OH⁷⁺ at a bond length of 0.1: a two-sided bound from Temple's inequality, with a James–Coolidge function

Electrons 1 and 2 move around two fixed nuclei on the z axis: A, of charge 8, at z = −0.05, and B, of charge 1, at z = 0.05. Electron 1's distances from them are a₁ and b₁, electron 2's are a₂ and b₂, u is the distance between the electrons, and ∇ acts on the coordinates of both. E is the ground-state energy. In atomic units, without the constant Coulomb energy between A and B,
  H = −∇²/2 + V, with V = −8/a₁ − 8/a₂ − 1/b₁ − 1/b₂ + 1/u.
The task is to bound E from both sides, without a basis set. Proved bounds are rounded outwards at each step, starting from unrounded values, and the window comes from the printed bounds.

Use the prolate spheroidal coordinates λ₁ = (a₁ + b₁)/0.1 and μ₁ = (a₁ − b₁)/0.1, let p₁ = λ₁² − μ₁², and likewise for electron 2, so that V = 1/u − 180λ₁/p₁ − 180λ₂/p₂ + 140μ₁/p₁ + 140μ₂/p₂. The ground state is unique and positive, so it is a function of λ₁, μ₁, λ₂, μ₂ and u that is symmetric in 1 and 2. With Δ = ∇²,
  |∇λ₁|² = 400(λ₁² − 1)/p₁, |∇μ₁|² = 400(1 − μ₁²)/p₁, |∇u|² = 2, Δλ₁ = 800λ₁/p₁, Δμ₁ = −800μ₁/p₁, Δu = 4/u,
  ∇λ₁·∇u = (λ₁(p₁ − λ₂² − μ₂² + 400u²) + 2λ₂μ₁μ₂)/(2up₁),
  ∇μ₁·∇u = −(μ₁(−p₁ − λ₂² − μ₂² + 400u²) + 2λ₁λ₂μ₂)/(2up₁),
and likewise with 1 and 2 exchanged. The other products of gradients are 0.

Let E₁ be the next level among states of this form. On these states (H − E)(H − E₁) ≥ 0, as no level lies between. For a trial state with mean ⟨H⟩ < E₁ and variance σ² = ⟨H²⟩ − ⟨H⟩², that gives
  ⟨H⟩ − σ²/(E₁ − ⟨H⟩) ≤ E ≤ ⟨H⟩ (Temple's inequality).
E₁ may be replaced by a proved lower bound that is still above ⟨H⟩, but not by a variational estimate, which is too high. So first bound E₁ from below.

Leaving out the repulsion can only lower each level, and leaves sums of two orbital energies. The two orbitals have opposite angular momenta about the axis, and a larger angular momentum costs more. The lowest such state of this form is 1σ², and every other is at least as high as 1σ2σ or 1π².

To bound the orbital energies from below, let T = (k² − ∇²)/2 for one electron, and let −U be its attraction to the nuclei. By the Birman–Schwinger principle, it has as many levels below −k²/2 as kT⁻¹U has eigenvalues above k. For one nucleus of charge Z, that operator's eigenvalues are Z/n, and its eigenfunctions are the Sturmians of shell n, which are hydrogen-like orbitals that all have the exponent k. Keep the shells n ≤ N on each nucleus, and raise its other eigenvalues to Z/(N + 1). The result is the constant 9/(N + 1) plus an operator of finite rank, whose eigenvalues come from the Sturmians' overlaps, such as (1 + kR) exp(−kR) for two 1s Sturmians a distance R apart. Solving for k, separately for each parity in x and y, gives these lower bounds:
  orbital | N = 1 | N = 2 | N = 3
  1σ | −38.89 | −38.72 | −38.66
  2σ | −10.44 | −10.25 | −10.24
  1π | −10.13 | −10.09 | −10.09
Those for N = 3 were verified in interval arithmetic. They give −48.90 for 1σ2σ and −20.18 for 1π², which proves E₁ ≥ −48.9.

Now take ψ = P exp(−S), with P a polynomial and S = α(λ₁ + λ₂) + β(μ₁ + μ₂). Then
  Hψ = (WP + ∇S·∇P − ΔP/2) exp(−S), with W = V + ΔS/2 − |∇S|²/2.
If every term of P has a factor 1 + u/2 or u², the pole 1/u cancels. The variance is the mean square of Hψ/ψ − ⟨H⟩, the deviation of the local energy. The tables of regions show where that is large, but do not steer the search. Each round screens the unused terms in a fixed list of 46, with rough integrals and exponents. It shortlists the three that look best and, at random, up to three that look poorer, optimizes these more accurately, and keeps whichever gives the least σ². From round 4 on, it also keeps the runner-up, not counting near-ties, if that cuts σ² by a further 12% or so. For each state that is kept, P is optimized again after S is rounded. These rounds are only computed, and the last state is then treated rigorously.

Start with S = 0.434(λ₁ + λ₂) + 0.359(μ₁ + μ₂) and P = 1 + u/2.
Then ⟨H⟩ ≈ −71.99 and σ² ≈ 6.3. Temple's correction is about 6.3/23 ≈ 0.27.

Round 1. Of five regions, which may overlap, these have the largest shares of the variance:
  region | probability | share of σ² | mean deviation there
  u < 0.2 | 34% | 55% | −0.8
  an electron within 0.05 of a nucleus | 14% | 44% | −0.2
  μ₁μ₂ > 0.4 | 14% | 26% | −2.0
With the parameters that minimize σ² for each shortlisted term:
  term | its coefficient | ⟨H⟩ | σ²
  (1 + u/2)(λ₁μ₂² + λ₂μ₁²) | 0.0020 | −71.99 | 4.13
  (1 + u/2)(μ₁² + μ₂²) | 0.010 | −71.99 | 3.47
  (1 + u/2)(λ₁² + λ₂²) | no gain (meaning under about 1%)
  (1 + u/2)(λ₁²λ₂ + λ₁λ₂²) | no gain
  (1 + u/2)(λ₁μ₁² + λ₂μ₂²) | 0.0067 | −71.99 | 4.24
Keep (1 + u/2)(μ₁² + μ₂²). Rounded, S = 0.431(λ₁ + λ₂) + 0.352(μ₁ + μ₂) and P = (1 + u/2)(1 + 0.01(μ₁² + μ₂²)).
Then ⟨H⟩ ≈ −71.99 and σ² ≈ 3.5. Temple's correction is about 3.5/23 ≈ 0.15.

Round 2. Of five regions, which may overlap, these have the largest shares of the variance:
  region | probability | share of σ² | mean deviation there
  u < 0.2 | 34% | 50% | −1.2
  an electron over 0.3 from both nuclei | 20% | 19% | 0.1
  μ₁μ₂ > 0.4 | 14% | 21% | −1.4
With the parameters that minimize σ² for each shortlisted term:
  term | its coefficient | ⟨H⟩ | σ²
  u²(λ₁μ₂² + λ₂μ₁²) | no gain
  (1 + u/2)(λ₁²λ₂ + λ₁λ₂²) | no gain
  u²(λ₁ + λ₂) | −0.025 | −72.00 | 2.45
  u³(μ₁²μ₂ + μ₁μ₂²) | no gain
  u³ | −0.49 | −72.00 | 2.41
  u² | −0.45 | −72.01 | 1.05
Keep u². Rounded, S = 0.428(λ₁ + λ₂) + 0.352(μ₁ + μ₂) and P = (1 + u/2)(1 + 0.011(μ₁² + μ₂²)) − 0.4u².
Then ⟨H⟩ ≈ −72.01 and σ² ≈ 1.1. Temple's correction is about 1.1/23 ≈ 0.048.

Round 3. Of five regions, which may overlap, these have the largest shares of the variance:
  region | probability | share of σ² | mean deviation there
  u < 0.2 | 35% | 51% | −0.2
  an electron within 0.05 of a nucleus | 14% | 28% | −0.2
  an electron over 0.3 from both nuclei | 19% | 21% | −0.7
With the parameters that minimize σ² for each shortlisted term:
  term | its coefficient | ⟨H⟩ | σ²
  u³(μ₁ + μ₂) | no gain
  (1 + u/2)(λ₁μ₁μ₂ + λ₂μ₁μ₂) | 0.00041 | −72.011 | 1.03
  (1 + u/2)(λ₁² + λ₂²) | 0.00077 | −72.016 | 0.819
  u³ | 0.49 | −72.014 | 0.746
  u²(λ₁μ₁μ₂ + λ₂μ₁μ₂) | no gain
  (1 + u/2)(λ₁³ + λ₂³) | 0.000060 | −72.016 | 0.796
Keep u³. Rounded, S = 0.427(λ₁ + λ₂) + 0.352(μ₁ + μ₂) and P = (1 + u/2)(1 + 0.011(μ₁² + μ₂²)) − 0.7u² + 0.5u³.
Then ⟨H⟩ ≈ −72.014 and σ² ≈ 0.75. Temple's correction is about 0.75/23 ≈ 0.033.

Round 4. Of five regions, which may overlap, these have the largest shares of the variance:
  region | probability | share of σ² | mean deviation there
  u < 0.2 | 35% | 47% | 0.2
  an electron within 0.05 of a nucleus | 14% | 35% | −0.3
  an electron over 0.3 from both nuclei | 19% | 29% | −0.6
With the parameters that minimize σ² for each shortlisted term:
  term | its coefficient | ⟨H⟩ | σ²
  (1 + u/2)(λ₁² + λ₂²) | 0.00051 | −72.017 | 0.635
  (1 + u/2)(λ₁λ₂μ₁ + λ₁λ₂μ₂) | no gain
  (1 + u/2)(λ₁²μ₂ + λ₂²μ₁) | −0.000025 | −72.014 | 0.737
  u²(μ₁ + μ₂) | no gain
Two more, within 2% of the best, are left out of the table.
Keep (1 + u/2)(λ₁² + λ₂²). Rounded, S = 0.429(λ₁ + λ₂) + 0.352(μ₁ + μ₂) and P = (1 + u/2)(1 + 0.011(μ₁² + μ₂²) + 0.0005(λ₁² + λ₂²)) − 0.7u² + 0.4u³.
Then ⟨H⟩ ≈ −72.017 and σ² ≈ 0.64. Temple's correction is about 0.64/23 ≈ 0.028.

Round 5. Of five regions, which may overlap, these have the largest shares of the variance:
  region | probability | share of σ² | mean deviation there
  u < 0.2 | 35% | 54% | 0.1
  an electron within 0.05 of a nucleus | 14% | 37% | −0.2
  an electron over 0.3 from both nuclei | 20% | 23% | −0.3
With the parameters that minimize σ² for each shortlisted term:
  term | its coefficient | ⟨H⟩ | σ²
  λ₁λ₂(1 + u/2) | −0.00068 | −72.018 | 0.532
  μ₁μ₂u² | no gain
  (1 + u/2)(λ₁μ₁ + λ₂μ₂) | 0.0021 | −72.018 | 0.584
  (1 + u/2)(λ₁²λ₂ + λ₁λ₂²) | −0.000050 | −72.018 | 0.507
Keep (1 + u/2)(λ₁²λ₂ + λ₁λ₂²). Rounded, S = 0.428(λ₁ + λ₂) + 0.352(μ₁ + μ₂) and P = (1 + u/2)(1 + 0.011(μ₁² + μ₂²) + 0.0008(λ₁² + λ₂²) − 0.00005(λ₁²λ₂ + λ₁λ₂²)) − 0.8u² + 0.53u³.
Then ⟨H⟩ ≈ −72.018 and σ² ≈ 0.52. Temple's correction is about 0.52/23 ≈ 0.023.

Round 6. With the parameters that minimize σ² for each shortlisted term:
  term | its coefficient | ⟨H⟩ | σ²
  μ₁μ₂u² | no gain
  λ₁λ₂(1 + u/2) | no gain
  u⁴ | −0.49 | −72.018 | 0.469
  (1 + u/2)(λ₁μ₁ + λ₂μ₂) | 0.0018 | −72.019 | 0.457
  u²(λ₁ + λ₂) | 0.023 | −72.018 | 0.468
Keep (1 + u/2)(λ₁μ₁ + λ₂μ₂). Rounded, S = 0.428(λ₁ + λ₂) + 0.352(μ₁ + μ₂) and P = (1 + u/2)(1 + 0.012(μ₁² + μ₂²) + 0.0008(λ₁² + λ₂²) − 0.00005(λ₁²λ₂ + λ₁λ₂²) + 0.002(λ₁μ₁ + λ₂μ₂)) − 0.8u² + 0.52u³.
Then ⟨H⟩ ≈ −72.019 and σ² ≈ 0.47. Temple's correction is about 0.47/23 ≈ 0.020.

Round 7. Of five regions, which may overlap, these have the largest shares of the variance:
  region | probability | share of σ² | mean deviation there
  u < 0.2 | 35% | 55% | 0.1
  an electron within 0.05 of a nucleus | 14% | 44% | within ±0.05
  μ₁μ₂ > 0.4 | 15% | 23% | within ±0.05
With the parameters that minimize σ² for each shortlisted term:
  term | its coefficient | ⟨H⟩ | σ²
  u²(λ₁ + λ₂) | 0.022 | −72.019 | 0.415
  (1 + u/2)(λ₁²μ₁ + λ₂²μ₂) | no gain
  (1 + u/2)(μ₁³ + μ₂³) | 0.0015 | −72.019 | 0.406
  u⁴ | −0.49 | −72.019 | 0.418
Keep (1 + u/2)(μ₁³ + μ₂³). Rounded, S = 0.427(λ₁ + λ₂) + 0.355(μ₁ + μ₂) and P = (1 + u/2)(1 + 0.012(μ₁² + μ₂²) + 0.00073(λ₁² + λ₂²) − 0.00005(λ₁²λ₂ + λ₁λ₂²) + 0.0026(λ₁μ₁ + λ₂μ₂) + 0.0016(μ₁³ + μ₂³)) − 0.8u² + 0.5u³.
Then ⟨H⟩ ≈ −72.019 and σ² ≈ 0.42. Temple's correction is about 0.42/23 ≈ 0.018.

Round 8. With the parameters that minimize σ² for each shortlisted term:
  term | its coefficient | ⟨H⟩ | σ²
  u²(λ₁ + λ₂) | 0.021 | −72.019 | 0.366
  u²(μ₁²μ₂ + μ₁μ₂²) | no gain
Two more, within 2% of the best, are left out of the table.
Keep u²(λ₁ + λ₂). Rounded, S = 0.427(λ₁ + λ₂) + 0.354(μ₁ + μ₂) and P = (1 + u/2)(1 + 0.012(μ₁² + μ₂²) + 0.0007(λ₁² + λ₂²) − 0.00008(λ₁²λ₂ + λ₁λ₂²) + 0.002(λ₁μ₁ + λ₂μ₂) + 0.001(μ₁³ + μ₂³)) − 0.84u² + 0.25u³ + 0.02u²(λ₁ + λ₂).
Then ⟨H⟩ ≈ −72.019 and σ² ≈ 0.38. Temple's correction is about 0.38/23 ≈ 0.017.

Round 9. Of five regions, which may overlap, these have the largest shares of the variance:
  region | probability | share of σ² | mean deviation there
  u < 0.2 | 35% | 56% | 0.1
  an electron within 0.05 of a nucleus | 14% | 39% | within ±0.05
  μ₁μ₂ > 0.4 | 15% | 26% | 0.1
With the parameters that minimize σ² for each shortlisted term:
  term | its coefficient | ⟨H⟩ | σ²
  u³(λ₁ + λ₂) | −0.025 | −72.020 | 0.331
  μ₁μ₂(1 + u/2) | no gain
  u²(λ₁² + λ₂²) | −0.0021 | −72.020 | 0.307
  u²(λ₁μ₂ + λ₂μ₁) | no gain
  u⁴ | −0.53 | −72.019 | 0.322
Keep u²(λ₁² + λ₂²). Rounded, S = 0.427(λ₁ + λ₂) + 0.354(μ₁ + μ₂) and P = (1 + u/2)(1 + 0.012(μ₁² + μ₂²) + 0.0008(λ₁² + λ₂²) − 0.00009(λ₁²λ₂ + λ₁λ₂²) + 0.002(λ₁μ₁ + λ₂μ₂) + 0.0013(μ₁³ + μ₂³)) − u² + 0.4u³ + 0.042u²(λ₁ + λ₂) − 0.0021u²(λ₁² + λ₂²).
Then ⟨H⟩ ≈ −72.019 and σ² ≈ 0.32. Temple's correction is about 0.32/23 ≈ 0.014.

Round 10. With the parameters that minimize σ² for each shortlisted term:
  term | its coefficient | ⟨H⟩ | σ²
  (1 + u/2)(λ₁μ₂ + λ₂μ₁) | −0.00029 | −72.020 | 0.297
  (1 + u/2)(λ₁λ₂μ₁ + λ₁λ₂μ₂) | −0.00026 | −72.020 | 0.279
  u³(μ₁ + μ₂) | no gain
  u³(λ₁μ₁ + λ₂μ₂) | no gain
One more, within 2% of the best, is left out of the table.
Keep (1 + u/2)(λ₁λ₂μ₁ + λ₁λ₂μ₂). Rounded, S = 0.427(λ₁ + λ₂) + 0.354(μ₁ + μ₂) and P = (1 + u/2)(1 + 0.012(μ₁² + μ₂²) + 0.0008(λ₁² + λ₂²) − 0.0001(λ₁²λ₂ + λ₁λ₂²) + 0.0034(λ₁μ₁ + λ₂μ₂) + 0.001(μ₁³ + μ₂³) − 0.00026(λ₁λ₂μ₁ + λ₁λ₂μ₂)) − u² + 0.4u³ + 0.044u²(λ₁ + λ₂) − 0.0021u²(λ₁² + λ₂²).
Then ⟨H⟩ ≈ −72.020 and σ² ≈ 0.29. Temple's correction is about 0.29/23 ≈ 0.013.

Round 11. Of five regions, which may overlap, these have the largest shares of the variance:
  region | probability | share of σ² | mean deviation there
  u < 0.2 | 35% | 54% | 0.1
  an electron within 0.05 of a nucleus | 14% | 37% | −0.2
  μ₁μ₂ > 0.4 | 15% | 26% | within ±0.05
With the parameters that minimize σ² for each shortlisted term:
  term | its coefficient | ⟨H⟩ | σ²
  (1 + u/2)(λ₁³ + λ₂³) | 0.000055 | −72.020 | 0.255
  (1 + u/2)(λ₁μ₁μ₂ + λ₂μ₁μ₂) | no gain
  λ₁λ₂u² | 0.0020 | −72.020 | 0.269
  u³(λ₁ + λ₂) | no gain
  u²(μ₁² + μ₂²) | −0.012 | −72.020 | 0.267
  μ₁μ₂(1 + u/2) | no gain
Keep (1 + u/2)(λ₁³ + λ₂³). Rounded, S = 0.426(λ₁ + λ₂) + 0.354(μ₁ + μ₂) and P = (1 + u/2)(1 + 0.012(μ₁² + μ₂²) + 0.0002(λ₁² + λ₂²) − 0.0001(λ₁²λ₂ + λ₁λ₂²) + 0.003(λ₁μ₁ + λ₂μ₂) + 0.001(μ₁³ + μ₂³) − 0.00025(λ₁λ₂μ₁ + λ₁λ₂μ₂) + 0.00006(λ₁³ + λ₂³)) − u² + 0.5u³ + 0.047u²(λ₁ + λ₂) − 0.0033u²(λ₁² + λ₂²).
Then ⟨H⟩ ≈ −72.020 and σ² ≈ 0.26. Temple's correction is about 0.26/23 ≈ 0.011.
One more round still finds a gain, but only 11 rounds were planned, so stop here.

For the last state kept, Neumann's expansion of 1/u reduces the integrals to one dimension, where they were enclosed in interval arithmetic. One term of (Hψ)² has a factor 1/u², which that expansion can't treat. It is the square of a vector's component along the line between the electrons, and where they are close it was bounded by the whole vector's square, which adds a little to the variance. The result is ⟨H⟩ ≈ −72.01960 and σ² ≤ 0.269. Temple's correction is at most 0.269/23.1 ≤ 0.0117, which proves −72.0313 ≤ E ≤ −72.0195, a window of 0.012.